Testing the textbook uncertainty estimate for a three-term power-law potential in three dimensions

(a) A particle in three dimensions has H = −∇² + V with V = 9r⁴ + 4r − 4/r (ħ²/2m = 1). E₀ is its lowest energy. The kinetic energy here is at least (9/4)/⟨r²⟩. Let C be the minimum over s > 0 of F = 9/(4s²) + V(s). Prove or refute the claim E₀ ≥ C.
(b) As in (a), with V = 9r⁴ + 4r − 10/r.
(c) As in (a), with V = 9r⁴ + 4r − 16/r.

Bounds, including those on C, are rounded outwards (lower ones down, upper ones up). Gaps and percentages come from the rounded numbers as printed.

(a) The ground state has no node, so work among radial states. Here ∇²ψ = ψ″ + 2ψ′/r, with weight r².

Jensen's inequality would settle it if V were convex in r², but 4r and −4/r are concave in it. Here F = 9s⁴ + 4s − 4/s + 9/(4s²), and
  s²(F − 25/8) = 9s⁶ + 4s³ − 25s²/8 − 4s + 9/4 = (s − 7/12)²(9s⁴ + 21s³/2 + 147s²/16 + 535s/48 + 13253/2304) + (s − 4985/9216)² + 791/9437184 ≥ 0
while F(3/5) = 729/625 + 12/5 − 20/3 + 25/4 = 23623/7500 < 3.15. So C is at most that, and at least 25/8 > 3.12.

The state ψ = e^(−a²r²/2) has ⟨rⁿ⁺²⟩/⟨rⁿ⟩ = (n + 3)/(2a²) and ⟨r⟩ = 2/(√π·a), and kinetic energy 3a²/2. So ⟨H⟩ = 3a²/2 + 135/(4a⁴) + 8/(√π·a) − 8a/√π, which has a minimum near a = 2.37, and a = 5/2 gives E₀ ≤ 75/8 + 108/125 + 16/(5√π) − 20/√π < 0.77. That is less than C, so the claim is false.

A valid lower bound. For real W(r), integrating ‖ψ′ + Wψ‖² by parts gives H = A†A + U, with A = d/dr + W and U = V + div W − W², where div W = W′ + 2W/r (it is enough to treat ψ that vanish near r = 0). As A†A ≥ 0, E₀ ≥ inf U, and a number lies under U if the difference can be written with no negative term. With W = kr² + br + a, U = (9 − k²)r⁴ − 2bkr³ − (2ak + b²)r² + (−2ab + 4k + 4)r + 3b − a² + (2a − 4)/r, and inf U is largest near a = 2.10, b = 0.795 and k = 1.77. For W = 7r²/4 + 3r/4 + 17/8,
  div W = 7r + 9/4 + 17/(4r) and W² = 49r⁴/16 + 21r³/8 + 8r² + 51r/16 + 289/64
  U = 95r⁴/16 − 21r³/8 − 8r² + 125r/16 − 145/64 + 1/(4r)
  r(U − 79/576) = 95r⁵/16 − 21r⁴/8 − 8r³ + 125r²/16 − 173r/72 + 1/4 = (r − 2/3)²[(r − 1/4)²(95r/16 + 95/12) + 11r²/32 + r/256] + (325/1728)(r − 2/5)² ≥ 0
so E₀ ≥ 79/576 > 0.13.

So 0.13 ≤ E₀ ≤ 0.77, a gap of 7.0% of the kinetic energy (9.09). Numerically (uncertified) E₀ ≈ 0.291. On the same scale the lower bound misses it by 1.8%, and the upper by 5.3%. C ≈ 3.130 lies above the numerical E₀ by 31% of that scale.

(b) Jensen's inequality would settle it if V were convex in r², but 4r and −10/r are concave in it. Here F = 9s⁴ + 4s − 10/s + 9/(4s²), and
  s²(F + 28/3) = 9s⁶ + 4s³ + 28s²/3 − 10s + 9/4 = (s − 1/3)²(9s⁴ + 6s³ + 3s² + 16s/3 + 581/333) + (400/37)(s − 157/360)² ≥ 0
while F(2/5) = 144/625 + 8/5 − 25 + 225/16 < −9.107. So C is at most that, and at least −28/3 > −9.334.

The state ψ = e^(−ar) has ⟨rⁿ⁺¹⟩/⟨rⁿ⟩ = (n + 3)/(2a), and kinetic energy a². So ⟨H⟩ = a² + 405/(2a⁴) + 6/a − 10a, which has a minimum near a = 5.22, and a = 5 gives E₀ ≤ 25 + 81/250 + 6/5 − 50 = −5869/250 = −23.476. That is less than C, so the claim is false.

A valid lower bound. With W = br² + a, U = (9 − b²)r⁴ − 2abr² + (4b + 4)r − a² + (2a − 10)/r, and inf U is largest near a = 5.07 and b = 1.27. For W = 37r²/30 + 76/15,
  div W = 74r/15 + 152/(15r) and W² = 1369r⁴/900 + 2812r²/225 + 5776/225
  U = 6731r⁴/900 − 2812r²/225 + 134r/15 − 5776/225 + 2/(15r)
  r(U + 1187/50) = 6731r⁵/900 − 2812r³/225 + 134r²/15 − 869r/450 + 2/15 = (r − 1/6)²[(r − 2/3)²(6731r/900 + 4571/540) + 4(r − 1/2)² + 86r/2025 + 46/1215] + 491r³/10800 + 8821r²/97200 ≥ 0
so E₀ ≥ −1187/50 = −23.74.

So −23.740 ≤ E₀ ≤ −23.476, a gap of 0.98% of the kinetic energy (27.0). Numerically (uncertified) E₀ ≈ −23.5684. On the same scale the lower bound misses it by 0.64%, and the upper by 0.34%. C ≈ −9.1121 lies above the numerical E₀ by 54% of that scale.

(c) Jensen's inequality would settle it if V were convex in r², but 4r and −16/r are concave in it. Here F = 9s⁴ + 4s − 16/s + 9/(4s²), and
  s²(F + 55/2) = 9s⁶ + 4s³ + 55s²/2 − 16s + 9/4 = s(s − 1/3)²(9s³ + 6s² + 3s + 16/3) + (553/18)(s − 64/237)² + 247/25596 ≥ 0
while F(1/4) = 9/256 + 1 − 64 + 36 = −6903/256 < −26.9648. So C is at most that, and at least −55/2 = −27.5.

The state ψ = e^(−ar) has ⟨rⁿ⁺¹⟩/⟨rⁿ⟩ = (n + 3)/(2a), and kinetic energy a². So ⟨H⟩ = a² + 405/(2a⁴) + 6/a − 16a, which has a minimum near a = 8.06, and a = 8 gives E₀ ≤ 64 + 405/8192 + 3/4 − 128 < −63.2005. That is less than C, so the claim is false.

A valid lower bound. With W = br + a, U = 9r⁴ − b²r² + (4 − 2ab)r + 3b − a² + (2a − 16)/r, and inf U is largest near a = 8.00 and b = 0.263. For W = 4r/15 + 8,
  div W = 4/5 + 16/r and W² = 16r²/225 + 64r/15 + 64
  U = 9r⁴ − 16r²/225 − 4r/15 − 316/5
  U + 12649/200 = 9r⁴ − 16r²/225 − 4r/15 + 9/200 = 9(r² − 1/20)² + (64/81)(r − 27/160)² + 157r²/4050 ≥ 0
so E₀ ≥ −12649/200 = −63.245.

So −63.2450 ≤ E₀ ≤ −63.2005, a gap of 0.069% of the kinetic energy (64.9). Numerically (uncertified) E₀ ≈ −63.20599. On the same scale the lower bound misses it by 0.060%, and the upper by 0.0085%. C ≈ −27.27828 lies above the numerical E₀ by 55% of that scale.